Branching on symmetry in a 2-RDM bound: 9 electrons in 8 orbitals of the cyanomethyl radical with its C1–H4 and C1–H5 bonds stretched to 1.70 Å

The cyanomethyl radical (C₂H₂N, SMILES [CH2]C#N, with its heavy atoms numbered from the left), with its C1–H4 and C1–H5 bonds stretched from 1.07 to 1.70 Å. Bond lengths in Å: C2–N 1.16. We keep 9 electrons in 8 atom-centred combinations of ROHF/cc-pVDZ orbitals of the doublet, and freeze the other 12. They are 1 = sp(C1→H4), 2 = s(H4), 3 = sp(C1→H5), 4 = s(H5), 5 = sp(N), 6 = p(C2), 7 = p(N), 8 = p(C1).

H = Σ h_pq E_pq + ½ Σ (pq|rs)(E_pq E_rs − δ_qr E_ps), where E_pq = a_p†a_q + b_p†b_q, and a and b annihilate up and down electrons. Our bounds are for this finite model, defined by these rounded integrals, with h_pq = h_qp, (pq|rs) = (qp|rs) = (rs|pq) and all others zero. Repulsion integrals under 2 were replaced by their mean field. All energies are in millihartree.
h11 = −3079, h22 = −2182, h33 = −3079, h44 = −2182, h55 = −3137, h66 = −2746, h77 = −2977, h88 = −2920, h12 = −129, h13 = −65, h14 = −28, h15 = −8, h23 = −28, h24 = −6, h25 = 2, h34 = −129, h35 = −8, h45 = 2, h67 = −142, h68 = −110, h78 = −3
(11|11) = 712, (11|22) = 370, (11|33) = 540, (11|44) = 266, (11|55) = 176, (11|66) = 306, (11|77) = 196, (11|88) = 559, (22|22) = 687, (22|33) = 266, (22|44) = 177, (22|55) = 134, (22|66) = 197, (22|77) = 145, (22|88) = 285, (33|33) = 712, (33|44) = 370, (33|55) = 176, (33|66) = 306, (33|77) = 196, (33|88) = 559, (44|44) = 687, (44|55) = 134, (44|66) = 197, (44|77) = 145, (44|88) = 285, (55|55) = 767, (55|66) = 323, (55|77) = 655, (55|88) = 182, (66|66) = 651, (66|77) = 385, (66|88) = 332, (77|77) = 736, (77|88) = 204, (88|88) = 597
(12|12) = 9, (13|13) = 44, (14|14) = 3, (16|16) = 2, (18|18) = 58, (23|23) = 3, (28|28) = 2, (34|34) = 9, (36|36) = 2, (38|38) = 58, (48|48) = 2, (56|56) = 5, (57|57) = 92, (67|67) = 8, (68|68) = 5
(11|12) = −9, (11|13) = 19, (11|14) = 16, (11|34) = −20, (11|67) = −9, (11|68) = −7, (11|78) = 8, (22|12) = −3, (22|13) = 9, (22|14) = 8, (22|23) = −13, (22|24) = 2, (22|34) = −4, (22|67) = −3, (33|12) = −20, (33|13) = 19, (33|23) = 16, (33|34) = −9, (33|67) = −9, (33|68) = −7, (33|78) = 8, (44|12) = −4, (44|13) = 9, (44|14) = −13, (44|23) = 8, (44|24) = 2, (44|34) = −3, (44|67) = −3, (55|12) = −2, (55|13) = −14, (55|14) = 2, (55|23) = 2, (55|24) = −2, (55|34) = −2, (55|67) = −19, (55|68) = −10, (55|78) = 12, (66|12) = −4, (66|13) = −24, (66|14) = 4, (66|23) = 4, (66|24) = −4, (66|34) = −4, (66|67) = −8, (66|68) = −8, (66|78) = −3, (77|12) = −2, (77|13) = −16, (77|14) = 3, (77|23) = 3, (77|24) = −2, (77|34) = −2, (77|67) = −8, (77|68) = −13, (77|78) = 11, (88|12) = −14, (88|13) = 7, (88|14) = 8, (88|23) = 8, (88|34) = −14, (88|67) = −10, (88|78) = 7
(13|14) = −4, (13|23) = −4, (13|68) = −5, (16|18) = −5, (16|38) = −5, (17|18) = 2, (18|36) = −5, (18|38) = 26, (18|48) = 2, (28|38) = 2, (36|38) = −5, (37|38) = 2, (56|57) = −12, (57|58) = 4, (67|68) = −2

We want a narrow window on the energy E of the lowest doublet. Does symmetry help more than further positivity conditions? The variational 2-RDM (two-electron reduced density matrix) lower bound, or bootstrap, is a semidefinite program. Its unknowns are the one- and two-body moments (expectation values), and it minimizes ⟨H⟩ under conditions that the true state meets. The moments that it finds, the minimizer, need not be those of any state. They can be taken real, and averaged over spin rotations and the changes of orbitals' signs that leave H unchanged. For an open shell, averaging over rotations makes the program smaller but the bound weaker. We start with the sum rules ⟨N⟩ = 9, ⟨E_pq N⟩ = 9⟨E_pq⟩ and ⟨S²⟩ = ¾, and with ⟨O†O⟩ ≥ 0 for every O that removes two electrons (the P condition), adds two (Q) or moves one (G). Our plan from the start is to branch on a symmetry. In the first step we compare that with some cheap conditions, and then we set a target for the gap. At each later step we try further conditions, going on to larger ones, up to a limit, if none gains much. We shortlist them by their results, and from that list keep the cheapest that meets the target, or else the cheapest that gains at least half as much as the best.

For orbital 1, say, α1 = a1†a1, β1 = b1†b1, α1′ = 1 − α1, n1 = E11, q1 = n1 − 1, S1 is its spin, and s1 projects on single occupation. A configuration lists the number of electrons in each orbital. The upper bound comes from a trial state, here the lowest doublet eigenvector, at −15851.897. Its main configurations, with their weights rounded down, are 11112111 28.0%, 11202111 7.9%, 20112111 7.9%, 11112021 6.9%, 11112201 5.3%, 02112111 4.0%. Numbers are computed in floating point unless they are called proved. Proved bounds are rounded outwards. Unproved energies and gains can be off by 1 in their last digit, as we round them so that they add up. Working uses the printed numbers, an expectation value given without working uses the unrounded moments, and a 0 may be a small number rounded.

Step 1. P, Q and G give −15871.495, which leaves a gap of 19.598. We show a few of the moments, rounded, in units of 10⁻³. We mostly pick ones that differ a lot from the trial state's, or that a test below depends on.
moment | meaning | trial state | minimizer
S1·S4 | spin correlation of sp(C1→H4) and s(H5) | −11 | 4
S2·S3 | spin correlation of s(H4) and sp(C1→H5) | −11 | 4
S2·S4 | spin correlation of s(H4) and s(H5) | −4 | −17
S6·S7 | spin correlation of p(C2) and p(N) | −393 | −406
S6·S8 | spin correlation of p(C2) and p(C1) | −166 | −197
E31 | an electron from sp(C1→H4) to sp(C1→H5) | 155 | 165
E86 | an electron from p(C2) to p(C1) | 459 | 473
Against the trial state, the minimizer changes the terms of H that move no electrons by −18.14. Among the others, it saves most on moving an electron from p(C2) to p(C1) (−4.52), then an electron from sp(C1→H4) to sp(C1→H5) (−4.47), then two electrons from sp(C1→H4) and sp(C1→H5) to p(C1) (−1.44).

To find the numbered tests, we scan thousands of simple inequalities at the minimizer, and pick a few that it breaks, favouring short ones with a large estimated gain.

(1) An odd number of electrons in p(C2), p(N) and p(C1) leaves a net spin. With Y = q6 + q7 + q8 and T = S6 + S7 + S8, Y + 2Tz is odd, so its square is at least 1, and averaging over rotations gives 3Y² + 4T² ≥ 3.
⟨Y²⟩ = ⟨3 − s6 − s7 − s8 + 2 q6q7 + 2 q6q8 + 2 q7q8⟩ = 3000 − 649 − 713 − 845 + 2(−244) + 2(−105) + 2(−40) = 15
⟨T²⟩ = ⟨¾ s6 + ¾ s7 + ¾ s8 + 2 S6·S7 + 2 S6·S8 + 2 S7·S8⟩ = ¾(649) + ¾(713) + ¾(845) + 2(−406) + 2(−197) + 2(111) ≈ 671
⟨3Y² + 4T² − 3⟩ = 3(15) + 4(671) − 3000 = −271, which is impossible. The trial state gives 22.8.

Erdahl's T2 condition is ⟨O†O + OO†⟩ ≥ 0 for any sum O of products of a creator followed by two annihilators. The three-body terms cancel. T2′ extends T2 by letting each of its two squares add its own single annihilators, on any of the same orbitals, to O. Braces limit O to some orbitals. Three sets in braces give the orbitals for each of O's three factors. Doublet or quartet limits O to that spin. We can ask that a few orbitals have a positive reduced density matrix, with only the electron numbers and spins that the other orbitals can complete. Its higher moments are new unknowns, shared with any other condition on those orbitals.
A condition's cost is its number of Lagrange multipliers: one for an equation or inequality, and r(r + 1)/2 for each spin block with r rows, which makes 6304 for P, Q and G. Its least eigenvalue is that of its matrix at the current minimizer, in the moments' units, with a row for each distinct product of operators. Its gain is the rise in the bound when we add it and solve again. A density matrix has a row for each allowed state. Higher moments are chosen to make the least eigenvalue as large as possible, even where kept conditions share them.
To search for good orbitals for a type of condition, we estimate the gains of many choices, solve with up to three of the most promising, and list the best. Other candidates may just take the orbitals of a numbered test. In all we solve with 9 conditions, and list 5.
condition | cost | least eigenvalue | gain
(1) for every choice of orbitals | 56 | – | 0.785
density matrix of {6,7,8} | 105 | −1.2 | 3.114
quartet T2 on {4,6,7,8} | 300 | −19 | 2.725
T2′ on {6,7,8}†{2}{1,2,4} | 399 | −14 | 0.928
T2 on {6,7,8}†{2}{1,2,3,4,5} | 456 | −17 | 1.690

Now consider symmetry. Every term of H changes the number of electrons in {6,7,8} by an even amount, so an eigenstate can be taken to have a definite parity there, which is that of the number of singly occupied orbitals.
{6,7,8} is odd in the trial state, which requires four inequalities. The minimizer does worst on 1 + s6 − s7 − s8 ≥ 0, with ⟨1 + s6 − s7 − s8⟩ = 1000 + 649 − 713 − 845 = 91, which passes this test.

We can add the density matrix of such a set with both parities, or branch: solve once with only its even states and once with only its odd ones, and take the lower of the two bounds.
orbitals | both parities | even | odd | gain
{6,7,8} | −15868.381 | −15762.080 | −15868.055 | 3.440
As planned, we branch on {6,7,8}, which gains more than the best of the conditions above, though we put a low cap on their cost. The density matrix with both parities already gives 3.114 of that gain. Adding all of T1 instead, as defined below, would gain 12.700 at a cost of 15792. The even branch is already above the trial state, so only the odd one needs more work, and its gap is 16.158. We set a target of 5. From now on, a density matrix keeps only the states that can occur in that branch.

Step 2.
moment | meaning | trial state | minimizer
S1·S2 | spin correlation of sp(C1→H4) and s(H4) | −494 | −511
S1·S8 | spin correlation of sp(C1→H4) and p(C1) | 61 | 82
S3·S4 | spin correlation of sp(C1→H5) and s(H5) | −494 | −511
S3·S8 | spin correlation of sp(C1→H5) and p(C1) | 61 | 82
E31 | an electron from sp(C1→H4) to sp(C1→H5) | 155 | 162

T1 is like T2, but for products of three annihilators. The negative eigenvalues of the whole T1 matrix, over spin orbitals, add up to −555 in those units, with most weight on products of the orbitals 128 (9%), 348 (9%), 126 (4%) and 346 (4%). Those of T2 add up to −2749, led by 8†12 (2%), 8†34 (2%), 1†18 (2%) and 3†38 (2%).

(2) W = 5 S3·S4 − 3 S3·S8 vanishes unless sp(C1→H5) has an unpaired electron. If only orbital 4 has one too, W ≥ −15/4, and if only 8 has, W ≥ −¾. If both have, W is ½ in the quartet and −4 or 3 in the doublets. So W ≥ −4 s3.
⟨4 s3 + 5 S3·S4 − 3 S3·S8⟩ = 4(688) + 5(−511) − 3(82) = −49, which is impossible. The trial state gives 68.

(3) This tests the amplitude for moving an electron from s(H4) to sp(C1→H5) with the T2 operators u = b1†a1a2, v = b1†a1a3 and w = b8†a2a8, writing (u,v) for ⟨u†v + vu†⟩.
(u,u) = ⟨α1β1′α2 + α1′β1α2′⟩ = ⟨½ s1 + ⅔ S1·S2⟩ = ½(688) + ⅔(−511) ≈ 3.3
(v,v) = ⟨α1β1′α3 + α1′β1α3′⟩ = ⟨½ s1 + ⅔ S1·S3⟩ = ½(688) + ⅔(−5) ≈ 341
(w,w) = ⟨α2α8β8′ + α2′α8′β8⟩ = ⟨½ s8 + ⅔ S2·S8⟩ = ½(853) + ⅔(−85) ≈ 370
(u,v) = ⟨a3†a2α1 − a3†a2β1⟩ = ⟨−⅙ E32 − ⅙ E32q1 − ⅓ E12E31⟩ = −⅙(−22) − ⅙(−67) − ⅓(150) ≈ −35
(u,w) = ⟨a1†b8†b1a8⟩ = ⟨−⅔ S1·S8⟩ = −⅔(82) ≈ −55
(v,w) = 0
For O = 9u + v + w, (O,O) = 81(3.3) + 341 + 370 + 18(−35) + 18(−55) + 2(0) ≈ −642, which is impossible. The trial state gives 297. Mixing in 642/939 ≈ 68% of the trial state would repair it, so alone it can close at most that much of the gap.

We solve with 11 conditions, and list 9.
condition | cost | least eigenvalue | gain
(3) alone | 1 | – | 0.681
T2′ on {5,8} | 81 | −0.30 | 0.001
density matrix of {1,2,8} | 105 | −1.5 | 0.905
density matrix of {3,4,8} | 105 | −1.5 | 0.905
T1 on {1,2,3,4} | 220 | −9.6 | 2.716
quartet T2 on {4,6,7,8} | 300 | −0.02 | 0.000
(2) for every choice of orbitals | 336 | – | 0.332
density matrix of {1,2,3,8} | 935 | −0.42 | 4.252
T1 on {1,4,7}{2,3,4,8}{2,3,4,8} | 1110 | −19 | 4.984
We keep T1 on {1,2,3,4}, and the gap falls to 13.442.

Step 3.
moment | meaning | trial state | minimizer
S1·S2 | spin correlation of sp(C1→H4) and s(H4) | −494 | −508
S1·S8 | spin correlation of sp(C1→H4) and p(C1) | 61 | 76
S2·S4 | spin correlation of s(H4) and s(H5) | −4 | −10
S3·S8 | spin correlation of sp(C1→H5) and p(C1) | 61 | 76
E86 | an electron from p(C2) to p(C1) | 459 | 463

The negative eigenvalues of T1 add up to −438, led by 128 (9%), 348 (9%), 678 (4%) and 126 (4%). Those of T2 add up to −2150, led by 8†12 (2%), 8†34 (2%), 1†18 (2%) and 3†38 (2%).

(4) This tests the amplitude for moving two electrons from sp(C1→H4) and s(H4) to sp(C1→H5) and s(H5) with the T1 operators u = a1a2b8, v = a3a4b8, w = b1a2a8 and x = b3a4a8.
(u,u) = ⟨α1α2β8 + α1′α2′β8′⟩ = ⟨¼ + ¼ q1q2 + ¼ q1q8 + ¼ q2q8 + ⅓ S1·S2 − ⅓ S1·S8 − ⅓ S2·S8⟩ = 7
(v,v) = ⟨α3α4β8 + α3′α4′β8′⟩ = ⟨¼ + ¼ q3q4 + ¼ q3q8 + ¼ q4q8 + ⅓ S3·S4 − ⅓ S3·S8 − ⅓ S4·S8⟩ = 7
(w,w) = ⟨β1α2α8 + β1′α2′α8′⟩ = ⟨¼ + ¼ q1q2 + ¼ q1q8 + ¼ q2q8 − ⅓ S1·S2 − ⅓ S1·S8 + ⅓ S2·S8⟩ = 297
(x,x) = ⟨β3α4α8 + β3′α4′α8′⟩ = ⟨¼ + ¼ q3q4 + ¼ q3q8 + ¼ q4q8 − ⅓ S3·S4 − ⅓ S3·S8 + ⅓ S4·S8⟩ = 297
(u,v) = ⟨a3†a4†a2a1⟩ = ⟨⅙ E31E42 − ⅙ E41E32⟩ = −5
(u,w) = ⟨−a1†b8†b1a8⟩ = ⟨⅔ S1·S8⟩ = 51
(u,x) = 0
(v,w) = 0
(v,x) = ⟨−a3†b8†b3a8⟩ = ⟨⅔ S3·S8⟩ = 51
(w,x) = ⟨a4†b3†b1a2⟩ = ⟨⅓ E31E42 + ⅙ E41E32⟩ = 4
For O = 6u + 6v − w − x, (O,O) = 36(7) + 36(7) + 297 + 297 + 72(−5) − 12(51) − 12(0) − 12(0) − 12(51) + 2(4) = −478, which is impossible. The trial state gives 290.

We solve with 10 conditions, and list 7.
condition | cost | least eigenvalue | gain
(4) with any coefficients | 10 | −6.7 | 0.662
T1 on {8}{1,3}{2,4} | 46 | −14 | 1.479
density matrices of {1,2,5}, {1,2,8}, {3,4,8} and {5,6,8} | 420 | −1.5 | 1.819
T2′ on {3,4,8} | 606 | −16 | 0.312
doublet T2 on {6,7,8}†{1,2,4}{2,3,4} | 903 | −18 | 2.765
density matrix of {1,2,3,8} | 935 | −0.40 | 3.027
T1 on {1,4,7}{2,3,4,8}{2,3,4,8} | 1110 | −19 | 2.748
We keep the density matrices of {1,2,5}, {1,2,8}, {3,4,8} and {5,6,8}, and the gap falls to 11.623.

Step 4. The unit is now 10⁻⁴.
moment | meaning | trial state | minimizer
S1·S3 | spin correlation of sp(C1→H4) and sp(C1→H5) | 60 | −25
S2·S7 | spin correlation of s(H4) and p(N) | −163 | −86
S4·S7 | spin correlation of s(H5) and p(N) | −163 | −83
E31 | an electron from sp(C1→H4) to sp(C1→H5) | 1553 | 1606
E86 | an electron from p(C2) to p(C1) | 4590 | 4686
Against the trial state, the minimizer changes the terms of H that move no electrons by −5.83. Among the others, it saves most on moving an electron from sp(C1→H4) to sp(C1→H5) (−4.49), then an electron from p(C2) to p(C1) (−3.01).

The negative eigenvalues of T1 add up to −5520, led by 348 (8%), 128 (8%), 126 (4%) and 346 (4%). Those of T2 add up to −26981, led by 8†34 (2%), 8†12 (2%), 3†38 (1%) and 1†18 (1%).

We solve with 22 conditions, and list 12. From a long list like this one we also drop some at random, but never the best of all.
condition | cost | least eigenvalue | gain
density matrix of {3,4,5} | 105 | −0.34 | 0.015
T1 on {8}{1,2,3,4}{1,2,3,4} | 157 | −151 | 1.278
T1 on {1,3,4,8} | 220 | −105 | 0.624
density matrices of {1,3,5}, {2,3,5}, {2,4,5} and {3,4,5} | 420 | −0.34 | 0.025
doublet T2 on {6,7,8}†{1,3,4}{2,3,4} | 903 | −170 | 1.490
density matrix of {1,2,3,8} | 935 | −3.0 | 2.923
T1 on {1,2,3,4,6,8} | 2695 | −210 | 2.896
T2′ on {1,3,4,8} | 2928 | −134 | 1.915
T2′ on {1,2,4,8}†{1,2,3}{2,4,8} | 3609 | −205 | 2.509
T1 on {1,2,4,6,8}{1,2,3,4,6,8}{1,2,3,6,7,8} | 6195 | −223 | 4.469
T1 on {1,2,3,4,6,7,8} | 6958 | −224 | 5.052
T2′ on {1,2,3,4,7,8}†{1,3,8}{1,2,4,8} | 10263 | −289 | 4.802
We keep the density matrix of {1,2,3,8}, and the gap falls to 8.700.

Step 5.
moment | meaning | trial state | minimizer
q4q8 | excess electrons in s(H5) times excess electrons in p(C1) | 158 | 296
S2·S7 | spin correlation of s(H4) and p(N) | −163 | 32
S3·S7 | spin correlation of sp(C1→H5) and p(N) | 166 | 73
E86 | an electron from p(C2) to p(C1) | 4590 | 4694
E13E86 | electrons from sp(C1→H5) to sp(C1→H4) and from p(C2) to p(C1) | 754 | 1246

The negative eigenvalues of T1 add up to −6201, led by 348 (5%), 367 (4%), 126 (4%) and 678 (3%). Those of T2 add up to −30615, led by 8†34 (1%), 8†67 (1%), 1†26 (1%) and 4†67 (1%).

(5) This tests the amplitude for moving two electrons from sp(C1→H5) and p(C2) to sp(C1→H4) and p(C1) with the T2 operators u = b8†a3a4, v = b6†a1a4, w = b4†a4a6 and x = b8†a1a3.
(u,u) = ⟨α3α4β8′ + α3′α4′β8⟩ = ⟨¼ + ¼ q3q4 − ¼ q3q8 − ¼ q4q8 + ⅓ S3·S4 + ⅓ S3·S8 + ⅓ S4·S8⟩ = 55
(v,v) = ⟨α1α4β6′ + α1′α4′β6⟩ = ⟨¼ + ¼ q1q4 − ¼ q1q6 − ¼ q4q6 + ⅓ S1·S4 + ⅓ S1·S6 + ⅓ S4·S6⟩ = 2489
(w,w) = ⟨α4β4′α6 + α4′β4α6′⟩ = ⟨½ s4 + ⅔ S4·S6⟩ = 3563
(x,x) = ⟨α1α3β8′ + α1′α3′β8⟩ = ⟨¼ + ¼ q1q3 − ¼ q1q8 − ¼ q3q8 + ⅓ S1·S3 + ⅓ S1·S8 + ⅓ S3·S8⟩ = 3016
(u,v) = ⟨−a1†b8†b6a3⟩ = ⟨−⅓ E13E86 − ⅙ E83E16⟩ = −387
(u,w) = ⟨a6†b8†b4a3⟩ = ⟨⅓ E63E84 + ⅙ E83E64⟩ = 187
(u,x) = ⟨−a4†a1α3 + a4†a1β8⟩ = ⟨⅙ E41 − ⅙ E41q3 + ⅓ E41q8 + ⅙ E31E43 + ⅙ E81E48⟩ = 395
(v,w) = ⟨a6†b6†b4a1⟩ = ⟨½ E61E64⟩ = −32
(v,x) = ⟨−a4†b8†b6a3⟩ = ⟨−⅓ E43E86 − ⅙ E83E46⟩ = −1326
(w,x) = 0
For O = 18u + 2v − w − x, (O,O) = 324(55) + 4(2489) + 3563 + 3016 + 72(−387) − 36(187) − 36(395) − 4(−32) − 4(−1326) + 2(0) = −9029, which is impossible. The trial state gives 15444. So alone it can close at most 9029/24473 ≈ 37% of the gap.

We solve with 7 conditions, and list 6.
condition | cost | least eigenvalue | gain
(5) alone | 1 | – | 0.116
T2 on {4,6,8}†{3,4}{1,3,6} | 681 | −40 | 0.294
density matrices of {1,3,4,8} and {2,3,4,8} | 1870 | −2.0 | 2.475
T1 on {1,3,4,6,7,8} | 2695 | −166 | 2.116
T1 on {1,2,3,4,6,7,8} | 6958 | −220 | 3.039
doublet T2 on {1,2,3,4,5,6,7,8}†{7,8}{1,3,6,7,8} | 8256 | −168 | 1.965
We keep the density matrices of {1,3,4,8} and {2,3,4,8}, and the gap falls to 6.225.

Step 6.
moment | meaning | trial state | minimizer
S2·S7 | spin correlation of s(H4) and p(N) | −163 | 49
S3·S7 | spin correlation of sp(C1→H5) and p(N) | 166 | −36
S4·S7 | spin correlation of s(H5) and p(N) | −163 | 50
E86 | an electron from p(C2) to p(C1) | 4590 | 4682
E13E86 | electrons from sp(C1→H5) to sp(C1→H4) and from p(C2) to p(C1) | 754 | 1206

The negative eigenvalues of T1 add up to −4628, led by 128 (4%), 348 (4%), 367 (3%) and 126 (3%).

We solve with 5 conditions, and list 4.
condition | cost | least eigenvalue | gain
density matrices of {1,3,5}, {1,7,8}, {2,7,8} and {3,7,8} | 420 | −2.6 | 0.142
density matrix of {2,3,7,8} | 937 | −1.4 | 0.648
T1 on {1,3,8}{6,7,8}{2,4,6,7,8} | 1987 | −193 | 1.343
T1 on {1,2,3,4,6,7,8} | 6958 | −215 | 1.988
We keep T1 on {1,3,8}{6,7,8}{2,4,6,7,8}, and the gap falls to 4.882.

That meets the target. Without branching, the same additions and the density matrix of {6,7,8} with both parities would leave 5.770. For comparison, the odd branch would leave 6.160 with all of T1 at a cost of 15792, or 0.898 with all of T2′ at a cost of 164856.

For the member of the multiplet with Sz = S, which S₊ annihilates, instead of the average over rotations, P, Q and G alone would cost 18200 and leave an energy gap of 9.577.

For the conditions that we kept, the Lagrange multipliers write H as a constant plus terms with nonnegative expectation values (a sum-of-squares certificate, too long to print). Rounding them and the trial state, checking in exact arithmetic and rounding the result outwards proves that the even branch is at least −15762.081, and that −15856.780 ≤ E ≤ −15851.896.
Evaluating the certificate in the trial state shows where the remaining gap is, rounded so as to add up: 0.234 in P, 0.239 in Q, 1.818 in G, 0.335 in the density matrix of {6,7,8}, 0.155 in T1 on {1,2,3,4}, 0.099 in the density matrices of {1,2,5}, {1,2,8}, {3,4,8} and {5,6,8}, 0.423 in the density matrix of {1,2,3,8}, 0.471 in the density matrices of {1,3,4,8} and {2,3,4,8} and 1.108 in T1 on {1,3,8}{6,7,8}{2,4,6,7,8}.